A nuclear rotor with two frozen quasiparticles at spin 7: bounds from sums of squares

A rigid core with rotational constants a_k = 3, 12, 4 carries a fixed angular momentum j = (11/2, 0, 11/2). Its energy is Σ a_k (S_k − j_k)², less the constant 211.75. On the 15 states of S = 7, with [S_x, S_y] = iS_z,
H = 3 S_x² + 12 S_y² + 4 S_z² − 33 S_x − 44 S_z.
Bound the lowest eigenvalue E.

Bounds are rounded outwards (lower ones down, upper ones up). Gaps and percentages come from the printed numbers, unless stated otherwise.

A coherent state along the unit vector n has ⟨S_x²⟩ = 45.5 n_x² + 3.5, so ⟨H⟩ = 136.5 n_x² + 546 n_y² + 182 n_z² − 231 n_x − 308 n_z + 66.5. At n = (0.69, 0, √0.5239), E ≤ −155.48. At the unrounded minimum the curvatures of ⟨H⟩/S are 54.00 and 164.8, so harmonic fluctuations would lower its −155.486 by (√164.8 − √54.00)²/4, to −163.018 (uncertified). With m the projection on the unrounded best n, the states m = 6 and 5 lie 109 and 210 above m = 7, and |⟨7|H|5⟩| ≈ 40.7. Mixing m ≥ 5 gives E ≤ −163.070, m ≥ 3 gives E ≤ −163.747 and m ≥ −1 gives E ≤ −163.800.

Berezin–Lieb. H is an integral over coherent-state projectors, which resolve the identity, of a function found by S_x → 8 n_x and S_x² → 8·8.5 n_x² − 4. So E is at least that function's minimum on the sphere. The function is 204 n_x² + 816 n_y² + 272 n_z² − 264 n_x − 352 n_z − 76. Adding −20.4 (n² − 1) and completing squares, E ≥ −76 + 20.4 − 132²/183.6 − 176²/251.6 ≥ −273.62.

Real squares. Adding 0.1 times the Casimir S_x² + S_y² + S_z² = 56 gives H + 5.6 = 3.1 S_x² + 12.1 S_y² + 4.1 S_z² − 33 S_x − 44 S_z. Completing each square, E ≥ −5.6 − 16.5²/3.1 − 22²/4.1 ≥ −211.48. Equality would need the sharp values S_x ≈ 5.32, S_y = 0 and S_z ≈ 5.37, against ΔS_x ΔS_y ≥ |⟨S_z⟩|/2 ≈ 2.685.

Complex squares are positive too, and bring in the commutators:
A = 2.97 S_x + 4.1 iS_y − 14, A†A = 8.8209 S_x² + 16.81 S_y² − 83.16 S_x − 12.177 S_z + 196,
B = 3.97 S_z − 5 iS_y − 19.95, B†B = 25 S_y² + 15.7609 S_z² − 19.85 S_x − 158.403 S_z + 398.0025.
With −0.03 times the Casimir,
H − 1.68 = 2.97 S_x² + 11.97 S_y² + 3.97 S_z² − 33 S_x − 44 S_z = A†A/2.97 + B†B/3.97 + r S_y² − 14²/2.97 − 19.95²/3.97,
where r = 11.97 − 4.1²/2.97 − 5²/3.97 ≈ 0.013 > 0. So E ≥ 1.68 − 14²/2.97 − 19.95²/3.97 ≥ −164.57.

Diagonalization gives E ≤ −163.80032, which is about 8.31 below the best coherent state's −155.486. Gaps are shares of that 8.31. The ground state's unrounded moments give ⟨A†A/2.97⟩ ≈ 0.38, ⟨B†B/3.97⟩ ≈ 0.36 and ⟨r S_y²⟩ ≈ 0.025. The harmonic estimate is too high by 9.4%. The best sums of squares of polynomials of degree d in the spin give these bounds, beside the (uncertified) moments of their dual solutions. Each row has its own certificate, which isn't printed, so d = 1 can beat the rounded squares above.
d | operators | E ≥ | gap | ⟨S_x²⟩ | ⟨S_y²⟩ | ⟨S_z²⟩ | ⟨S_x⟩ | ⟨S_z⟩ | time
1 | 4 | −164.53713 | 8.9% | 25.70 | 1.85 | 28.45 | 4.72 | 5.04 | 20 ms
2 | 9 | −163.80040 | 0.00096% | 25.71 | 1.96 | 28.33 | 4.73 | 5.04 | 60 ms
exact | – | −163.80033 | – | 25.71 | 1.96 | 28.33 | 4.73 | 5.04 | –

For other spins, with the linear terms multiplied by S/7, the energy, that scale and each method's gap are below. The row S = 7 uses the figures above, and the others unrounded ones.
S | E ≤ | scale | Berezin–Lieb | real squares | d = 1 | d = 2
7/2 | −29.42 | 4.09 | 1399% | 575% | 18% | ≤0.01%
7 | −163.80 | 8.31 | 1322% | 574% | 8.9% | 0.00096%
14 | −747.04 | 16.8 | 1284% | 574% | 4.4% | ≤0.01%
28 | −3171.54 | 33.6 | 1267% | 574% | 2.2% | ≤0.01%